Sums of squares for the self-dual ANNNI chain

Each site n ∈ ℤ has a spin ½, with Pauli matrices Xₙ, Yₙ, Zₙ, and

H = Σₙ [−XₙXₙ₊₁ − Zₙ − 0.5 (ZₙZₙ₊₁ + XₙXₙ₊₂)].

Bound the ground-state energy per site, e, by writing H as a constant plus squares.

Bounds are rounded outwards (lower ones down, upper ones up). Gaps come from the printed numbers.

Term by term, e ≥ −3. Anticommuting terms do better: (−X₁X₂ − Z₁)² = 2 and (−0.5Z₁Z₂ − 0.5X₁X₃)² = 0.5, so e ≥ −√2 − √0.5 ≥ −2.122.

A square A†A has a nonnegative mean, and a Pauli string's lies in [−1, 1]. Write ≃ for equality once summed over translates.
A = 10 − 5Z₂ − 2Z₁Z₂ − 5X₂X₃ − 2X₂X₄ has A†A = 158 + 20Z₁ − 100Z₂ − 40Z₁Z₂ − 100X₂X₃ + 20X₃X₄ − 40X₂X₄ ≃ 158 − 80Z₁ − 80X₁X₂ − 40Z₁Z₂ − 40X₁X₃.
The summand of H is then ≃ 0.0125 A†A − 1.975, so e ≥ −1.975.

A better choice:
B = 8 − 8Z₂ + 4iX₁Y₂ − 3X₂X₃ − 2X₂X₄ has B†B = 157 − 128Z₂ − 64X₁X₂ − 48X₂X₃ + 12X₃X₄ − 32X₂X₄ + 24X₁Z₂X₃ + 16X₁Z₂X₄ ≃ 157 − 128Z₁ − 100X₁X₂ − 32X₁X₃ + 24X₁Z₂X₃ + 16X₁Z₂X₄.
C = 12 − 4Z₄ − 3iX₁Y₂ − 6iX₂Y₃ + 6iY₂X₃ − 7X₃X₄ − 5Z₄Z₅ − 3X₃X₅ has C†C = 324 − 96Z₄ + 40Z₅ − 72Z₂Z₃ − 168X₃X₄ + 42X₄X₅ − 120Z₄Z₅ − 36X₁X₃ − 72X₃X₅ − 84X₂Z₃X₄ + 24X₃Z₄X₅ − 36X₂Z₃X₅ ≃ 324 − 56Z₁ − 126X₁X₂ − 192Z₁Z₂ − 108X₁X₃ − 60X₁Z₂X₃ − 36X₁Z₂X₄.
The summand of H is then ≃ 0.00667 B†B + 0.0026 C†C − 1.88959 − 0.00064 Z₁ − 0.0054 X₁X₂ − 0.0008 Z₁Z₂ − 0.00576 X₁X₃ − 0.00408 X₁Z₂X₃ − 0.01312 X₁Z₂X₄, so e ≥ −1.91939, after subtracting the sizes of the leftover strings.

A better choice:
D = 11 − 10Z₃ − Z₄ + iX₁Y₂ − iY₁X₂ + 5iX₂Y₃ − 5X₃X₄ + 2iY₁X₃ − 2X₃X₅ has D†D = 282 − 220Z₃ − 22Z₄ − 2Z₁Z₂ − 104X₂X₃ − 110X₃X₄ + 20Z₃Z₄ + 20X₄X₅ + 30Y₁Y₃ − 44X₃X₅ + 50X₂Z₃X₄ + 4X₃Z₄X₅ + 20X₂Z₃X₅ ≃ 282 − 242Z₁ − 194X₁X₂ + 18Z₁Z₂ − 44X₁X₃ + 30Y₁Y₃ + 54X₁Z₂X₃ + 20X₁Z₂X₄.
E = 11 − 4Z₄ − 6iX₁Y₂ + 3iY₁X₂ − 6iX₂Y₃ + 7iY₂X₃ − 7X₃X₄ − 4Z₄Z₅ − 2X₃X₅ has E†E = 336 − 88Z₄ + 32Z₅ − 36Z₁Z₂ − 84Z₂Z₃ − 154X₃X₄ + 28X₄X₅ − 88Z₄Z₅ − 84X₁X₃ − 36Y₁Y₃ − 44X₃X₅ − 84X₂Z₃X₄ + 16X₃Z₄X₅ − 24X₂Z₃X₅ ≃ 336 − 56Z₁ − 126X₁X₂ − 208Z₁Z₂ − 128X₁X₃ − 36Y₁Y₃ − 68X₁Z₂X₃ − 24X₁Z₂X₄.
The summand of H is then ≃ 0.0034 D†D + 0.0027 E†E − 1.866 − 0.026 Z₁ − 0.0002 X₁X₂ + 0.0004 Z₁Z₂ − 0.0048 X₁X₃ − 0.0048 Y₁Y₃ − 0.0032 X₁Z₂X₄, so e ≥ −1.9054, after subtracting the sizes of the leftover strings.

Matrix-product states of bond dimension χ give e ≤ −1.815 (χ = 2) and −1.818 (χ = 4 to 32). From its unrounded means, the best has ⟨D†D⟩ = 4.5 and ⟨E†E⟩ = 19.2. With their weights these contribute 0.015 + 0.052 = 0.067 to its excess of about 0.087 over −1.9054, and the leftover strings the rest. The best product state found has −1.7500, which puts the correlation energy at about 0.0680. Gaps to −1.818 below are fractions of that.

A semidefinite program finds the best squares built from all strings, of limited length, in a window of sites, with leftover terms of H bounded by their size:

most factors | most sites spanned | window | strings | e ≥ | gap | time
1 | 1 | 4 | 13 | −2.220 | 591% | 0.02 s
1 | 1 | 12 | 37 | −2.194 | 553% | 0.03 s
2 | 2 | 4 | 40 | −1.915 | 143% | 0.02 s
2 | 2 | 10 | 112 | −1.848 | 44% | 0.1 s
2 | 3 | 6 | 100 | −1.859 | 60% | 0.1 s
3 | 3 | 4 | 112 | −1.915 | 143% | 0.08 s
3 | 3 | 6 | 208 | −1.859 | 60% | 0.5 s
2 | 3 | 10 | 184 | −1.839 | 31% | 0.5 s
3 | 3 | 8 | 304 | −1.841 | 34% | 3 s
3 | 4 | 6 | 397 | −1.859 | 60% | 2 s

So −1.839 ≤ e ≤ −1.818. The lower bound comes from the row (2, 3, 10), by a separate certificate that is not printed. The row (2, 3, 10) falls from −1.839 to −1.842 when the squares may not use Yₙ anywhere, −1.841 without XₙXₙ₊₂, −1.841 without Zₙ, −1.840 without XₙYₙ₊₁, −1.840 without YₙXₙ₊₁, −1.840 without XₙXₙ₊₁, −1.840 without the identity and −1.840 without YₙYₙ₊₁. Other strings, which it uses no more than these, were not tested.

uncertified mean | best row's optimum | trial state
XₙXₙ₊₁ | 0.653 | 0.635
Zₙ | 0.624 | 0.634
ZₙZₙ₊₁ | 0.545 | 0.549
XₙXₙ₊₂ | 0.578 | 0.549
YₙYₙ₊₂ | −0.070 | −0.064
XₙZₙ₊₁Xₙ₊₂ | 0.229 | 0.211
XₙZₙ₊₁Xₙ₊₃ | 0.236 | 0.201